Which orbitals give the best lower bound from a few operators: H₅⁻ as a straight chain with spacings 1.50 and 3.00 Å in turn

H₅⁻, as a straight chain with spacings 1.50 and 3.00 Å in turn. We keep all 6 electrons, in 5 localized RHF/6-31G orbitals. Filled in the mean field: 1 = σ(H1–H2), 2 = σ(H3–H4), 3 = s(H5). Empty: 4 = σ*(H1–H2), 5 = σ*(H3–H4).

Let a_p and b_p remove an up and a down electron from orbital p, and E_pq = a_p†a_q + b_p†b_q. Then H = Σ h_pq E_pq + ½ Σ (pq|rs) (E_pq E_rs − δ_qr E_ps) is defined by these rounded integrals, with h_pq = h_qp and (pq|rs) = (qp|rs) = (rs|pq). Any others are set to zero. That can drop small repulsion integrals, apart from their mean field, which we add to h. With that and the rounding, this H is only a model of the active space. Energies are in millihartree.
h11 = −1224, h22 = −1306, h33 = −928, h44 = −1006, h55 = −1067, h12 = −7, h13 = 7, h14 = 56, h15 = −2, h23 = −12, h24 = −5, h25 = −4, h34 = −9, h35 = 58, h45 = 1
(11|11) = 476, (11|22) = 126, (11|33) = 72, (11|44) = 489, (11|55) = 116, (22|22) = 474, (22|33) = 164, (22|44) = 133, (22|55) = 459, (33|33) = 467, (33|44) = 77, (33|55) = 213, (44|44) = 535, (44|55) = 123, (55|55) = 490
(14|14) = 172, (23|23) = 11, (24|24) = 2, (25|25) = 155, (34|34) = 6, (35|35) = 55
(11|13) = 2, (11|14) = 6, (11|15) = −7, (11|23) = −7, (11|24) = −13, (11|25) = 21, (11|34) = 32, (11|35) = −15, (11|45) = 5, (22|13) = −4, (22|14) = −24, (22|15) = 4, (22|24) = 17, (22|25) = 21, (22|34) = −3, (22|35) = −81, (22|45) = 10, (33|14) = −7, (33|15) = 2, (33|23) = 5, (33|24) = 4, (33|25) = −31, (33|34) = −36, (33|35) = 94, (33|45) = −11, (44|12) = 2, (44|14) = −9, (44|15) = −7, (44|23) = −8, (44|24) = −14, (44|25) = 23, (44|34) = 34, (44|35) = −15, (44|45) = 6, (55|12) = −2, (55|13) = −3, (55|14) = −21, (55|15) = 5, (55|23) = 11, (55|24) = 16, (55|25) = −26, (55|34) = −8, (55|35) = −72, (55|45) = 7
(12|14) = −6, (12|25) = 2, (13|14) = 13, (14|23) = 2, (14|25) = −7, (14|35) = 4, (14|45) = −4, (15|25) = −2, (23|25) = −40, (23|35) = −3, (23|45) = −2, (24|25) = 4, (24|35) = −3, (25|34) = 3, (25|45) = 8, (34|35) = −10, (35|45) = −6

E₀ is the lowest energy of this finite-basis H for 6 electrons with total spin 0. ⟨H⟩ is linear in the moments γ_pq = ⟨E_pq⟩ and Γ(pq|rs) = ⟨E_pq E_rs⟩ − δ_qr γ_ps, the spin-free one- and two-electron reduced density matrices (RDMs). As H is real, we can take the state to be real, with γ_pq = γ_qp and Γ(pq|rs) = Γ(rs|pq) = Γ(qp|sr). Minimizing ⟨H⟩ over all values of the moments that meet a chosen set of necessary conditions is a semidefinite program, and gives a lower bound (the variational 2-RDM method, or bootstrap).

Our operators are the excitations E_pq, the triplet excitations M_pq = √6 b_p†a_q, the singlet pairs S_pq = b_q a_p + b_p a_q, the triplet pairs T_pq = √6 a_q a_p, the hole pairs S† and T†, and c_p = √2 a_p and c†. The square roots only clear fractions. Averaging a state over all directions of its spin leaves γ and Γ unchanged, so we always do so, for trial states too. Then γ and Γ determine the averages of our operators' products. Normal ordering gives
⟨E_pq†E_rs⟩ = δ_pr γ_qs + Γ(qp|rs)
⟨S_pq†S_rs⟩ = Γ(pr|qs) + Γ(ps|qr)

The N-representability conditions that we impose are:
- Sum rules, two for the number of electrons and one for the total spin: Σ γ_pp = 6, Σ_r Γ(pq|rr) = 5γ_pq and Σ_r Γ(pr|rq) = −γ_pq.
- Box bounds: 0 ≤ γ_pp ≤ 2, 0 ≤ Γ(pp|qq) ≤ 4, and any other γ is within ±1 and Γ within ±2.
- ⟨A†A⟩ ≥ 0 for each single operator A above.
- The square O†O has ⟨O†O⟩ ≥ 0 for every real combination O of the operators in a chosen basis, so that their moment matrix ⟨A†B⟩ is positive semidefinite. It has a block for each type of operator, and the constant 1 counts as type E. Complete blocks give the P (S, T), Q (S†, T†) and G (E, M) conditions.

This H is small enough to diagonalize, so we do that first. To make a trial state, we take the main kets of the exact lowest state, and optimize and round their amplitudes. This trial state, which we don't normalize, gives an upper bound. In its kets, pq creates the singlet pair a_p†b_q† + a_q†b_p†, and pp creates a_p†b_p†.
ψ = 50|11 22 33⟩ − 15|22 33 44⟩ − 13|11 33 55⟩ + 4|33 44 55⟩ − 3|11 22 55⟩ − |11 25 33⟩
Its energy is U ≈ −4167.096, and its correlation energy, counted from its first ket, is 94. The orbitals hold 1.83, 1.87, 1.99, 0.17 and 0.13 electrons, each rounded separately. By the gap we mean U minus the lower bound, and by a gain or loss a rise or fall of the lower bound. We also solve with complete blocks beforehand, and use that bound and E₀ to judge our progress and decide when to stop.

We start with these operators in the basis:
Complete blocks: M, S†, T†
The bound is then −4297.6.

A complete block is the same condition in any orbitals, but a few operators are not, and nor are the box bounds. We add up to 10 operators in these orbitals, and then start again in atom-centred orbitals that span the same space. To set that budget, we made a first run in each set of orbitals, not shown here. Each could go past 10 operators while its gap was still large, but had to stop once it had 22 or more. They added 10 and 11 respectively. We took the smallest number, but at least 10. At each step we look for single operators or small groups that would rule out the current minimizer, and shortlist them, mainly by cheap estimates that use ψ. We try each candidate by solving again, and keep the one that raises the bound most per operator. Those that we show or work through are picked afterwards: the winner, and a sample that favours large gains and violations. Choices are made before rounding, and ties or very near ties are broken arbitrarily. Gains, losses and computed bounds follow from the rounded gaps, so a very small gain or loss shows as zero. Moments, matrix entries, weights and other diagnostics are each rounded from unrounded values, so they can disagree in the last digits, or show as zero when small. Numbers are computed in floating point unless they are called proved. Proved bounds are rounded outwards, and the windows between them come from the printed numbers, as do percentages. By the minimizer we mean the optimal moments, taken near their analytic centre if they aren't unique.

In tables, O combines the new operators, and perhaps some already in the basis, so that its square has a negative average at the minimizer.

Steps 1 and 2, showing only what we keep:
step | gap | add | O | ⟨O†O⟩ | in ψ | gain
1 | 130.5 | E11, E22, E44, E55 | E11 − E22 + E44 − E55 | −7.8 | 0.01 | 91.4
2 | 39.1 | E35 | E55 − 0.9 E44 − 0.5 E11 + 0.5 E22 − 0.5 E35 | −0.13 | 0.12 | 6.2

The dual solution is a certificate: it writes ⟨H⟩ as the bound plus nonnegative terms, such as weighted squares. A term's slack is its value in ψ, so the slacks add up to the gap and show where the bound, or ψ, falls short. In a tight certificate, an operator's square can therefore have a large weight only if the operator nearly annihilates ψ. A certificate's split into squares isn't unique, so squares that we quote in different places can come from different splits. If a square averages to −v at the minimizer, forcing it up to zero should raise the bound by about kv²/2, where k is its stiffness. A new operator often gains more than that, since it allows other squares too. One extra solve gives the stiffness of every square: 1/k = gᵀ(∇²Φ)⁻¹g, where g is the gradient of that average with respect to the independent moments, and Φ = −μ Σ log det is the interior-point solver's barrier, summed over the blocks and scalar inequalities, at the central path's point with μ = gap/200.

Step 3. The gap is 32.9. We try 26 candidates, and show 8.
Terms with most slack, taking at most one from each block: the square of E55 − 0.96 E44 + 0.53 E22 − 0.52 E11 + … with weight 81 has 10; the square of T12† + 0.44 T23† + 0.27 T24† + 0.24 T15† + … with weight 17 has 5.
(a) The minimizer has Γ(25|52) = −0.23 (−0.01 in ψ; coefficient 155 in ⟨H⟩, counting every term with this moment), Γ(25|44) = −0.11 (0.00 in ψ; coefficient 46 in ⟨H⟩), γ22 = 1.79, γ44 = 0.37, γ55 = 0.31, Γ(25|25) = −0.48 and Γ(44|44) = 0.01. For O = E25 + 0.3 E44 + 0.3 E52,
⟨O†O⟩ = [γ55 + Γ(25|52)] + 0.09[γ44 + Γ(44|44)] + 0.09[γ22 + Γ(25|52)] + 0.78Γ(25|44) + 0.6Γ(25|25) = 0.080 + 0.034 + 0.140 − 0.086 − 0.288 = −0.120, against 0.034 in ψ.
Adding E25 and E52 would give the enlarged matrix the lowest eigenvalue −0.15, whose eigenvector's square has stiffness 460, which suggests a gain of 5.2. They gain 9.0, and separately they gain 2.3 and 0.4.
(b) The minimizer has Γ(11|11) = 1.83 and Γ(14|14) = −0.44. For O = S44 + 0.2 S11,
⟨O†O⟩ = 2Γ(44|44) + 0.08Γ(11|11) + 0.8Γ(14|14) = 0.020 + 0.146 − 0.352 = −0.186, against 0.038 in ψ.
Adding S11 and S44 would give eigenvalue −0.19 and stiffness 440, so we expect 7.9. They gain 5.7.
Gains from other candidates: the constant → 2.8; E14 → 1.0; E24 → 2.0; E25 → 2.3; E33 → 2.8; E34 → 2.4.
We keep E25 and E52. To see why E25 and E52 go together, note that E25|11 33 55⟩ = E52|11 22 33⟩. These kets have amplitudes −13 and 50 in ψ, so they cancel in E25 + 0.26 E52. Its square averages to 0.0015 in ψ, against 0.13 for E25 alone. The new certificate has E52 in the square of E25 + 0.28 E52 + 0.2 E44 − 0.16 E55 + …, with weight 120, and its cross terms with E52 supply 66 of the coefficient 155 of Γ(25|25) in ⟨H⟩.

Step 4. The gap is 23.89. We try 23 candidates, and show 9.
Slack in each block or other part of the certificate, leaving out any that rounds to zero: E 5.5, M 7.5, S† 4.3, T† 6.6.
Terms with most slack: the square of E44 − 0.93 E55 + 0.69 E11 − 0.67 E22 + … with weight 91 has 5; the square of T12† − 0.61 T14† + 0.51 T23† − 0.35 T25† + … with weight 11 has 5; the square of M25 − 0.97 M45 − 0.67 M22 − 0.65 M44 + … with weight 7.3 has 3.5.
(a) The minimizer has Γ(14|25) = 0.50 (0.00 in ψ; coefficient −14 in ⟨H⟩), Γ(14|52) = 0.09 (0.00 in ψ; coefficient −14 in ⟨H⟩), γ22 = 1.84, γ44 = 0.27, γ55 = 0.26, Γ(14|41) = −0.10, Γ(25|25) = −0.47 and Γ(25|52) = −0.12. For O = E14 − E25 − 0.5 E52,
⟨O†O⟩ = [γ44 + Γ(14|41)] + [γ55 + Γ(25|52)] + 0.25[γ22 + Γ(25|52)] − 2Γ(14|52) − Γ(14|25) + Γ(25|25) = 0.17 + 0.14 + 0.43 − 0.18 − 0.50 − 0.47 = −0.41, against 0.27 in ψ.
Adding E14 would give eigenvalue −0.20 and stiffness 120, so we expect 2.4. It gains 3.68.
(b) The minimizer has Γ(44|44) = 0.088 (0.17 in ψ), Γ(11|11) = 1.82 and Γ(14|14) = −0.51. For O = S44 + 0.3 S11,
⟨O†O⟩ = 2Γ(44|44) + 0.18Γ(11|11) + 1.2Γ(14|14) = 0.176 + 0.328 − 0.612 = −0.108, against 0.001 in ψ.
Adding S11 and S44 would give eigenvalue −0.11 and stiffness 470, so we expect 2.8. They gain 2.88.
(c) The minimizer has Γ(25|52) = −0.120 (−0.01 in ψ; coefficient 155 in ⟨H⟩), Γ(25|34) = −0.269 (0.00 in ψ; coefficient 6 in ⟨H⟩), γ33 = 1.82, γ55 = 0.255, Γ(25|25) = −0.470, Γ(25|43) = −0.05 and Γ(34|43) = −0.09. For O = E25 + 0.3 E52 + 0.2 E43,
⟨O†O⟩ = [γ55 + Γ(25|52)] + 0.09[γ22 + Γ(25|52)] + 0.04[γ33 + Γ(34|43)] + 0.6Γ(25|25) + 0.4Γ(25|34) + 0.12Γ(25|43) = 0.135 + 0.155 + 0.069 − 0.282 − 0.108 − 0.006 = −0.037, against 0.078 in ψ.
Adding E43 would give eigenvalue −0.042 and stiffness 670, so we expect 0.59. It gains 1.44.
Gains from other candidates: the constant → 1.32; E14 and E41 → 6.33; E24 → 1.70; E34 → 2.46; E41 → 3.67; S11, S44 and S55 → 2.98.
We keep E14, which moves an electron from σ*(H1–H2) to σ(H1–H2).

Step 5. The gap is 20.21. We try 19 candidates, and show 9.
(a) The minimizer has Γ(44|44) = 0.080 (0.17 in ψ), Γ(11|11) = 1.83 and Γ(14|14) = −0.50. For O = S44 + 0.3 S11,
⟨O†O⟩ = 2Γ(44|44) + 0.18Γ(11|11) + 1.2Γ(14|14) = 0.160 + 0.329 − 0.600 = −0.111, against 0.001 in ψ.
Adding S11 and S44 would give eigenvalue −0.11 and stiffness 460, so we expect 2.8. They gain 3.28.
(b) The minimizer has Γ(25|34) = −0.35 (0.00 in ψ; coefficient 6 in ⟨H⟩), Γ(25|52) = −0.11 (−0.01 in ψ; coefficient 155 in ⟨H⟩), Γ(25|43) = −0.08 (0.00 in ψ; coefficient 6 in ⟨H⟩), γ22 = 1.85, γ44 = 0.27, γ55 = 0.24, Γ(25|25) = −0.45 and Γ(34|43) = −0.07. For O = E25 + 0.7 E34 + 0.4 E52,
⟨O†O⟩ = [γ55 + Γ(25|52)] + 0.49[γ44 + Γ(34|43)] + 0.16[γ22 + Γ(25|52)] + 1.4Γ(25|43) + 0.8Γ(25|25) + 0.56Γ(25|34) = 0.130 + 0.098 + 0.278 − 0.112 − 0.360 − 0.196 = −0.162, against 0.038 in ψ.
Adding E34 would give eigenvalue −0.12 and stiffness 160, so we expect 1.2. It gains 3.87.
Gains from other candidates: E13 → 0.15; E32 → 0.35; E33 → 1.67; E41 → 2.65; E42 → 1.13; E43 → 2.27; E53 → 0.47.
We keep E34, which moves an electron from σ*(H1–H2) to s(H5). Since E34 puts an electron into the nearly full s(H5), it nearly annihilates ψ, and its square averages to about 0 there. The new certificate has E34 in the square of E44 − 0.94 E55 + 0.76 E11 + 0.21 E34 + …, with weight 83, and its cross terms with E34 supply 27 of the coefficient 64 of Γ(11|34) in ⟨H⟩.

Step 6. The gap is 16.34. We try 17 candidates, and show 7.
Slack by part: E 4.9, M 4.5, S† 4.8, T† 2.1.
add | lowest eigenvector of the enlarged matrix | eigenvalue −v | eigenvector's square in ψ | k | kv²/2 | gain
E15 | 0.6 E44 − 0.5 E55 + 0.4 E11 − 0.4 E15 + … | −0.0075 | 0.019 | 690 | 0.02 | 0.07
E24 | 0.5 E24 + 0.4 E55 − 0.4 E44 + 0.3 E25 + … | −0.034 | 0.034 | 660 | 0.38 | 0.93
E32 | 0.5 E44 − 0.5 E55 + 0.4 E11 − 0.2 E32 + … | −0.0046 | 0.014 | 8200 | 0.09 | 0.32
E33 | 0.6 E25 + 0.4 E44 + 0.4 E11 − 0.3 E33 + … | −0.030 | 0.039 | 1100 | 0.50 | 1.36
E41 | 0.6 E14 − 0.6 E25 + 0.3 E41 + 0.3 E35 + … | −0.17 | 0.048 | 160 | 2.3 | 2.95
E43 | 0.9 E25 + 0.3 E52 − 0.1 E35 + 0.1 E43 + … | −0.025 | 0.030 | 1100 | 0.34 | 0.88
E54 | 0.6 E25 − 0.4 E44 + 0.4 E55 + 0.1 E54 + … | −0.0047 | 0.028 | 3600 | 0.04 | 0.19
We keep E41, which moves an electron from σ(H1–H2) to σ*(H1–H2). Note that E14|22 33 44⟩ = E41|11 22 33⟩. These kets have amplitudes −15 and 50 in ψ, so they cancel in E14 + 0.3 E41. Its square averages to 0.0007 in ψ, against 0.17 for E14 alone. The new certificate has E41 in the square of E44 − 0.99 E55 − 0.95 E25 + 0.88 E14 + 0.3 E41 + …, with weight 15, and its cross terms with E41 supply −8.3 of the coefficient −14 of Γ(14|25) in ⟨H⟩.

With 10 operators added, the bound is −4180.49 and the gap is 13.39.

The sum-of-squares certificate for the conditions that we chose, rounded to rational numbers and verified in exact arithmetic, proves E₀ ≥ −4180.50. These are some of its main squares:
weight | operator | slack
126 | E25 + 0.27 E52 + 0.21 E44 − 0.18 E55 + … | 0.3
121 | S11† + 0.32 S44† − 0.06 S15† + 0.05 S34† + … | 0.4
84 | E44 − 0.96 E55 + 0.75 E11 − 0.73 E22 + … | 4.0
Note that S11†|22 33 44⟩ = S44†|11 22 33⟩. These kets have amplitudes −15 and 50 in ψ, so they cancel in S11† + 0.3 S44†. Its square averages to 0.0014 in ψ, against 0.33 for S11† alone.

With the trial state, we have proved −4180.50 ≤ E₀ ≤ −4167.09, a window of 13.41, or 14% of ψ's correlation energy. Our earlier diagonalization gave E₀ ≈ −4168.61, so the lower bound is off by 11.89 and the upper by 1.52.

Now take atom-centred orbitals. In terms of the first set of orbitals χ, they are:
1 = s(H1) ≈ 0.72χ1 + 0.06χ3 + 0.69χ4
2 = s(H2) ≈ 0.69χ1 − 0.06χ3 − 0.72χ4
3 = s(H3) ≈ 0.76χ2 − 0.17χ3 + 0.63χ5
4 = s(H4) ≈ 0.65χ2 + 0.23χ3 − 0.72χ5
5 = s(H5) ≈ 0.95χ3 − 0.09χ4 + 0.29χ5
The integrals are rounded afresh, so E₀ may change a little:
h11 = −1065, h22 = −1170, h33 = −1214, h44 = −1181, h55 = −906, h12 = −111, h13 = 4, h14 = −1, h23 = −10, h24 = 4, h25 = −1, h34 = −108, h35 = −2, h45 = −10
(11|11) = 670, (11|22) = 327, (11|33) = 118, (11|44) = 87, (11|55) = 59, (22|22) = 679, (22|33) = 181, (22|44) = 117, (22|55) = 72, (33|33) = 650, (33|44) = 322, (33|55) = 120, (44|44) = 672, (44|55) = 183, (55|55) = 541
(12|12) = 8, (34|34) = 7, (45|45) = 2
(11|12) = −16, (11|13) = 2, (11|15) = −4, (11|23) = −3, (11|25) = 2, (22|12) = −16, (22|15) = −2, (22|23) = −7, (22|25) = 5, (33|12) = −2, (33|13) = 2, (33|23) = −4, (33|34) = −13, (33|35) = 12, (33|45) = −8, (44|23) = −2, (44|34) = −13, (44|35) = 5, (44|45) = −18, (55|34) = −4, (55|35) = 6, (55|45) = −5

As before, we first diagonalize H, solve with complete blocks, and make a trial state:
ψ = 20|12 34 55⟩ + 13|12 33 55⟩ + 11|11 34 55⟩ + 10|22 34 55⟩ + 9|12 44 55⟩ + 8|11 33 55⟩ + 7|12 33 45⟩ − 7|12 35 44⟩ + 6|22 33 55⟩ + 5|11 44 55⟩ + 5|22 44 55⟩ + 4|11 33 45⟩ − 4|11 35 44⟩ + 3|22 33 45⟩ − 3|22 35 44⟩ − 2|11 25 34⟩ + 2|15 22 34⟩ − |11 25 33⟩ − |11 25 44⟩ + |12 33 44⟩ + |15 22 33⟩ + |15 22 44⟩
Its energy is U ≈ −4172.004, and its correlation energy, counted from the determinant of its most occupied natural orbitals, is 96. The orbitals hold 1.04, 0.98, 1.15, 1.01 and 1.83 electrons, each rounded separately.

With the same starting basis, the bound is −4307.3.

Steps 1 and 2, showing only what we keep:
step | gap | add | O | ⟨O†O⟩ | in ψ | gain
1 | 135.3 | E11, E22, E33, E44 | E11 + E22 − E33 − E44 | −7.8 | 0.17 | 84.8
2 | 50.5 | 1 | E22 + 0.7 E11 − 0.7 E44 − 1 | −0.12 | 0.16 | 9.0

Step 3. The gap is 41.5. We try 26 candidates, and show 9.
Slack by part: E 9.4, M 22.5, S† 5.9, T† 3.7.
Terms with most slack: the square of M24 + 0.93 M13 − 0.83 M14 − 0.74 M23 + … with weight 10 has 15; the square of E22 + 0.94 E11 − 0.54 E44 − 1.27 + … with weight 118 has 8; the square of S44† + 0.98 S33† + 0.79 S34† + 0.21 S55† + … with weight 40 has 4.2.
The off-diagonal moments that lower the minimizer's energy most, relative to ψ, are Γ(12|21) = 0.42 (0.76 in ψ; coefficient 8 in ⟨H⟩), Γ(12|22) = 0.45 (0.38 in ψ; coefficient −32 in ⟨H⟩), Γ(44|45) = 0.28 (0.23 in ψ; coefficient −36 in ⟨H⟩) and γ23 = 0.10 (0.02 in ψ; coefficient −20 in ⟨H⟩).
add | eigenvector | −v | in ψ | k | kv²/2 | gain
E12 | 0.7 E11 − 0.5 E33 − 0.4 E12 + 0.2 + … | −0.094 | 0.11 | 390 | 1.7 | 2.6
E21 | 0.6 E22 + 0.5 E33 − 0.4 E21 − 0.4 E11 + … | −0.11 | 0.19 | 280 | 1.7 | 2.5
E21, E34, E54 | 0.6 E33 + 0.5 E22 − 0.4 E11 − 0.3 E34 + … | −0.20 | 0.10 | 230 | 4.6 | 4.3
E23 | 0.6 E11 − 0.5 E33 − 0.4 E44 − 0.08 E23 + … | −0.0049 | 0.047 | 6900 | 0.1 | 0.5
E34 | 0.7 E33 − 0.4 E34 − 0.4 E11 − 0.3 E44 + … | −0.12 | 0.15 | 250 | 1.8 | 1.9
E35 | 0.6 E33 − 0.5 E11 + 0.4 E44 + 0.2 E35 + … | −0.038 | 0.033 | 2600 | 1.9 | 2.6
E43 | 0.6 E44 − 0.5 E22 − 0.3 E43 + 0.5 + … | −0.034 | 0.11 | 1000 | 0.6 | 4.5
E45 | 0.6 E44 − 0.5 E22 − 0.4 E11 − 0.2 E45 + … | −0.040 | 0.026 | 1600 | 1.3 | 3.7
S11, S12, S22 | 0.6 S12 − 0.6 S11 − 0.5 S22 | −0.22 | 0.011 | 260 | 6.3 | 9.5
We keep E43, which moves an electron from s(H3) to s(H4). The new certificate has E43 in the square of E22 + 0.89 E11 − 0.57 E44 + 0.21 E43 − 1.46 + …, with weight 103, and its cross terms with E43 supply −89 of the coefficient −216 of γ34 in ⟨H⟩.

Step 4. The gap is 37.0. We try 25 candidates, and show 9.
(a) The minimizer has Γ(11|33) = 1.40 (1.20 in ψ) and Γ(11|34) = 0.69 (0.82 in ψ; coefficient 0 in ⟨H⟩). For A = E33, B = E11 and C = E34,
⟨A†A⟩ = γ33 + Γ(33|33) = 1.49
⟨A†B⟩ = Γ(11|33) = 1.40, ⟨B†B⟩ = γ11 + Γ(11|11) = 1.41
⟨A†C⟩ = γ34 + Γ(33|34) = 1.19, ⟨B†C⟩ = Γ(11|34) = 0.69, ⟨C†C⟩ = γ44 + Γ(34|43) = 1.39
So O = A − 0.7B − 0.5C has ⟨O†O⟩ = −0.14, against 0.20 in ψ.
Adding E34 would give eigenvalue −0.10 and stiffness 510, so we expect 2.6. It gains 3.2.
(b) The minimizer has Γ(22|44) = 1.24 (0.99 in ψ). For A = E44, B = E22, C = E45 and D = E43,
⟨A†A⟩ = γ44 + Γ(44|44) = 1.411
⟨A†B⟩ = Γ(22|44) = 1.238, ⟨B†B⟩ = γ22 + Γ(22|22) = 1.32
⟨A†C⟩ = γ45 + Γ(44|45) = 0.737, ⟨B†C⟩ = Γ(22|45) = 0.345, ⟨C†C⟩ = γ55 + Γ(45|54) = 0.98
⟨A†D⟩ = γ34 + Γ(34|44) = 1.080, ⟨B†D⟩ = Γ(22|34) = 0.75, ⟨C†D⟩ = γ35 + Γ(34|45) = 0.27, ⟨D†D⟩ = γ33 + Γ(34|43) = 1.44
So O = A − 0.6B − 0.4C − 0.3D has ⟨O†O⟩ = −0.050, against 0.17 in ψ.
Adding E45 would give eigenvalue −0.052 and stiffness 1800, so we expect 2.4. It gains 5.7.
Gains from other candidates: E12 → 3.4; E15 → 2.7; E21 → 2.2; E25 → 2.8; E35 → 4.9; E54 → 0.3; S11, S12 and S22 → 12.3.
We keep E45, which moves an electron from s(H5) to s(H4). The new certificate has E45 in the square of E22 + 0.98 E11 − 0.9 E44 + 0.25 E45 − 1.03 + …, with weight 81, and its cross terms with E45 supply all of the coefficient −36 of Γ(44|45) in ⟨H⟩.

Step 5. The gap is 31.3. We try 23 candidates, and show 8.
(a) The minimizer has Γ(22|44) = 1.20 (0.99 in ψ) and Γ(12|21) = 0.40 (0.76 in ψ; coefficient 8 in ⟨H⟩). For A = E22, B = E44, C = E21 and D = E45,
⟨A†A⟩ = γ22 + Γ(22|22) = 1.309
⟨A†B⟩ = Γ(22|44) = 1.197, ⟨B†B⟩ = γ44 + Γ(44|44) = 1.42
⟨A†C⟩ = γ12 + Γ(12|22) = 1.237, ⟨B†C⟩ = Γ(12|44) = 0.77, ⟨C†C⟩ = γ11 + Γ(12|21) = 1.48
⟨A†D⟩ = Γ(22|45) = 0.36, ⟨B†D⟩ = γ45 + Γ(44|45) = 0.71, ⟨C†D⟩ = Γ(12|45) = 0.45, ⟨D†D⟩ = γ55 + Γ(45|54) = 1.01
So O = A − 0.7B − 0.6C + 0.3D has ⟨O†O⟩ = −0.13, against 0.27 in ψ.
Adding E21 would give eigenvalue −0.13 and stiffness 560, so we expect 4.7. It gains 3.9.
(b) The minimizer has Γ(11|33) = 1.39 (1.20 in ψ) and Γ(12|21) = 0.40 (0.76 in ψ; coefficient 8 in ⟨H⟩). For A = E11, B = E33 and C = E12,
⟨A†A⟩ = γ11 + Γ(11|11) = 1.40
⟨A†B⟩ = Γ(11|33) = 1.39, ⟨B†B⟩ = γ33 + Γ(33|33) = 1.46
⟨A†C⟩ = γ12 + Γ(11|12) = 1.27, ⟨B†C⟩ = Γ(12|33) = 0.86, ⟨C†C⟩ = γ22 + Γ(12|21) = 1.44
So O = A − 0.6B − 0.5C has ⟨O†O⟩ = −0.14, against 0.16 in ψ.
Adding E12 would give eigenvalue −0.10 and stiffness 830, so we expect 4.2. It gains 5.2.
Gains from other candidates: E15 → 1.4; E23 → 0.9; E34 → 4.6; E53 → 0.8; S11, S12 and S22 → 14.1; S12, S22 and S25 → 1.9.
We keep E12, which moves an electron from s(H2) to s(H1).

Step 6. The gap is 26.09. We try 19 candidates, and show 8.
Slack by part: E 9.3, M 10.5, S† 4.8, T† 1.5.
Terms with most slack: the square of M24 + 0.85 M13 − 0.69 M23 − 0.63 M14 + … with weight 5.4 has 7; the square of E11 − 0.86 E44 + 0.82 E22 − 0.76 + … with weight 99 has 6.
(a) The minimizer has Γ(12|22) = 0.464 (0.38 in ψ; coefficient −32 in ⟨H⟩), Γ(12|21) = 0.37 (0.76 in ψ; coefficient 8 in ⟨H⟩), Γ(11|22) = 0.96 and Γ(22|22) = 0.268. For O = S22 − 0.7 S12,
⟨O†O⟩ = 2Γ(22|22) + 0.49[Γ(11|22) + Γ(12|21)] − 2.8Γ(12|22) = 0.536 + 0.652 − 1.299 = −0.111, against 0.086 in ψ.
Adding S12 and S22 would give eigenvalue −0.074 and stiffness 230, so we expect 0.63. They gain 0.64.
(b) The minimizer has Γ(11|33) = 1.36 (1.20 in ψ) and Γ(11|34) = 0.71 (0.82 in ψ; coefficient 0 in ⟨H⟩). For A = E33, B = E11, C = E34 and D = E12,
⟨A†A⟩ = γ33 + Γ(33|33) = 1.49
⟨A†B⟩ = Γ(11|33) = 1.365, ⟨B†B⟩ = γ11 + Γ(11|11) = 1.49
⟨A†C⟩ = γ34 + Γ(33|34) = 1.18, ⟨B†C⟩ = Γ(11|34) = 0.71, ⟨C†C⟩ = γ44 + Γ(34|43) = 1.29
⟨A†D⟩ = Γ(12|33) = 0.88, ⟨B†D⟩ = γ12 + Γ(11|12) = 1.26, ⟨C†D⟩ = Γ(12|43) = 0.55, ⟨D†D⟩ = γ22 + Γ(12|21) = 1.43
So O = A − 0.9B − 0.5C + 0.4D has ⟨O†O⟩ = −0.17, against 0.16 in ψ.
Adding E34 would give eigenvalue −0.11 and stiffness 780, so we expect 4.7. It gains 4.18.
Gains from other candidates: E13 → 0.73; E21 → 3.33; E23 → 1.27; E35 → 2.46; E53 → 1.19; S33 and S34 → 0.03.
We keep E34, which moves an electron from s(H4) to s(H3).

Step 7. The gap is 21.91. We try 16 candidates, and show 6.
Off the diagonal, the energy is lowered most by γ23 = 0.18 (0.02 in ψ; coefficient −20 in ⟨H⟩), Γ(12|21) = 0.39 (0.76 in ψ; coefficient 8 in ⟨H⟩) and Γ(34|43) = 0.16 (0.49 in ψ; coefficient 7 in ⟨H⟩).
add | eigenvector | −v | in ψ | k | kv²/2 | gain
E15 | 0.6 E11 − 0.5 E33 + 0.3 E22 − 0.2 E15 + … | −0.037 | 0.042 | 2400 | 1.6 | 3.87
E21 | 0.6 E22 − 0.5 E44 − 0.4 E21 − 0.3 E11 + … | −0.063 | 0.030 | 510 | 1.0 | 1.25
E25 | 0.6 E11 − 0.5 E33 + 0.4 E22 + 0.2 E25 + … | −0.039 | 0.045 | 2400 | 1.8 | 3.79
E32 | 0.6 E11 − 0.5 E33 − 0.4 E44 + 0.1 E32 + … | −0.0051 | 0.029 | 8600 | 0.11 | 0.31
E35 | 0.7 E33 − 0.5 E11 + 0.4 E35 − 0.3 E34 + … | −0.063 | 0.031 | 1500 | 3.0 | 4.75
E54 | 0.7 E33 − 0.4 E34 + 0.4 E54 − 0.4 E11 + … | −0.044 | 0.025 | 1600 | 1.5 | 2.94
We keep E35, which moves an electron from s(H5) to s(H3). The operator E35 + 0.9 E45 puts an electron into the bonding combination of s(H3) and s(H4), φ3 + 0.9φ4 (where φ_p is orbital p), which already holds 1.87 electrons. So its square averages to only 0.24 in ψ, against 0.92 for E35 alone. The new certificate has E35 in the square of E33 − 0.46 E11 + 0.28 E35 + 0.08 E45 − 0.42 + …, with weight 109.

With 10 operators added, the bound is −4189.16 and the gap is 17.16.

The sum-of-squares certificate for the conditions that we chose, rounded to rational numbers and verified in exact arithmetic, proves E₀ ≥ −4189.17. These are some of its main squares:
weight | operator | slack
110 | E44 − 0.88 E11 − 0.76 E22 + 0.6 + … | 3.3
108 | E33 − 0.43 E11 − 0.38 E34 − 0.44 + … | 1.6
95 | S22† + 0.58 S12† + 0.1 S11† + 0.09 S15† + … | 0.4
The sum E11 + E22 counts the electrons in s(H1) and s(H2) together, and that number fluctuates much less than its parts: its variance is 0.012 in ψ, against 0.22 for E11 alone.

With the trial state, we have proved −4189.17 ≤ E₀ ≤ −4172.00, a window of 17.17, or 18% of ψ's correlation energy. Our earlier diagonalization gave E₀ ≈ −4173.68, so the lower bound is off by 15.49 and the upper by 1.68.

Each set of orbitals has its own trial state, and complete blocks would leave them gaps of 3.08 and 3.59. So to compare them, we give how far each gap is above that:
operators added, at most | localized orbitals | atom-centred orbitals
0 | 127.4 | 131.7
2 | 127.4 | 131.7
4 | 36.0 | 46.9
6 | 29.8 | 33.4
8 | 17.13 | 22.50
10 | 10.31 | 13.57